The hyperfine ground state of a donor with 43 nuclei

A spin 1/2, S₁, has H = Σ A S₁·I (model values, MHz) with 1 × ³¹P (I = 1/2, A = 15), 2 × ²⁹Si (I = 1/2, A = 8), 4 × ²⁹Si (I = 1/2, A = 6), 12 × ²⁹Si (I = 1/2, A = 5) and 24 × ²⁹Si (I = 1/2, A = 2). Bound the lowest energy E₀.

Bounds are rounded outwards (lower ones down, upper ones up), term by term in the sums for δ. Errors come from the printed bounds.

E₀ is at least the sum of the minima of H's parts, and for spins a ≤ b a dot product lies between −a(b+1) and ab. Nucleus by nucleus, E₀ ≥ −15×(1/2)×(1/2 + 1) − 2×8×(1/2)×(1/2 + 1) − 4×6×(1/2)×(1/2 + 1) − 12×5×(1/2)×(1/2 + 1) − 24×2×(1/2)×(1/2 + 1) = −122.25.

Call the groups' total spins S₂ to S₆. A star of bonds has no sign problem, so by Perron–Frobenius the ground state has each at its largest size, K = 1/2 for S₂, 2×1/2 = 1 for S₃, 4×1/2 = 2 for S₄, 12×1/2 = 6 for S₅ and 24×1/2 = 12 for S₆. Lieb–Mattis gives its total spin, S = |1/2 + 1 + 2 + 6 + 12 − 1/2| = 21. The collinear state gives E₀ ≤ −(1/2)×(15×1/2 + 8×1 + 6×2 + 5×6 + 2×12) = −40.75, and group by group E₀ ≥ −15×(1/2)×(1/2 + 1) − 8×(1/2)×(1 + 1) − 6×(1/2)×(2 + 1) − 5×(1/2)×(6 + 1) − 2×(1/2)×(12 + 1) = −58.75.

Slice the couplings into nested layers, each with one coupling to a sum of spins S(…):
  7 S₁·S₂ ≥ −7×(1/2)×(1/2 + 1) = −5.25
  2 S₁·S(2,3) ≥ −2×(1/2)×(3/2 + 1) = −2.5
  S₁·S(2,3,4) ≥ −1×(1/2)×(7/2 + 1) = −2.25
  3 S₁·S(2,3,4,5) ≥ −3×(1/2)×(19/2 + 1) = −15.75
  2 S₁·S(2…6) ≥ −2×(1/2)×(43/2 + 1) = −22.5
So E₀ ≥ −48.25.

For spin 1/2 and A > 0 the ground state has every group up and the central spin down, mixed with single flip-flops. Its energy is −ΣAK/2 − δ, where the secular equation reads δ = Σ A²K/(2ΣAK + 2δ − A). Here 2ΣAK = 163 and A²K = 15²×1/2 = 112.5, 8²×1 = 64, 6²×2 = 72, 5²×6 = 150, 2²×12 = 48. The right side falls with δ, so upper and lower bounds alternate, starting from half the largest A:
  δ ≤ 7.5 gives δ ≥ 112.5/163 + 64/170 + 72/172 + 150/173 + 48/176 ≥ 0.69 + 0.376 + 0.418 + 0.867 + 0.272 = 2.623
  δ ≥ 2.623 gives δ ≤ 112.5/153.246 + 64/160.246 + 72/162.246 + 150/163.246 + 48/166.246 ≤ 0.735 + 0.4 + 0.444 + 0.919 + 0.289 = 2.787
  δ ≤ 2.787 gives δ ≥ 112.5/153.574 + 64/160.574 + 72/162.574 + 150/163.574 + 48/166.574 ≥ 0.7325 + 0.3985 + 0.4428 + 0.917 + 0.2881 = 2.7789
  δ ≥ 2.7789 gives δ ≤ 112.5/153.5578 + 64/160.5578 + 72/162.5578 + 150/163.5578 + 48/166.5578 ≤ 0.7327 + 0.3987 + 0.443 + 0.9172 + 0.2882 = 2.7798
So E₀ ≥ −(163/4 + 2.7798) = −43.5298, and E₀ ≤ −43.5289.

From above, couple spins of sizes a and b to c (a ⊗ b → c), step by step. In a coupled state Sᵢ acts as gᵢS(X) (projection theorem), with g = 1 at first. Joining X to Y adds the energy G times the product S(X)·S(Y), where G = Σ A gᵢgⱼ over the bonds between them:
  Align S(2…6) to 43/2: g = 1/43 for spin 1/2, 2/43 for spin 1, 4/43 for spin 2, 12/43 for spin 6 and 24/43 for spin 12.
  S₁ with S(2…6), 1/2 ⊗ 43/2 → 21: product (462 − 0.75 − 483.75)/2 = −11.25, G = 15×(1/43) + 8×(2/43) + 6×(4/43) + 5×(12/43) + 2×(24/43) = 163/43, energy −7335/172.
So E₀ ≤ −7335/172, with S = 21.

Diagonalizing 6 states certifies −43.5295 ≤ E₀ ≤ −43.5294 MHz. Measured from the upper end, and relative to the 2.7794 that it gains below the collinear state, the errors are 2832% for nuclei, 548% for groups, 170% for layers, 0.014% for δ's lower bound on E₀ and 32% for the coupled state. At total Sᶻ = 21, ⟨Sᶻ⟩ ≈ −0.467 for S₁, 0.491 for S₂, 0.995 for S₃, 1.995 for S₄, 5.989 for S₅ and 11.997 for S₆.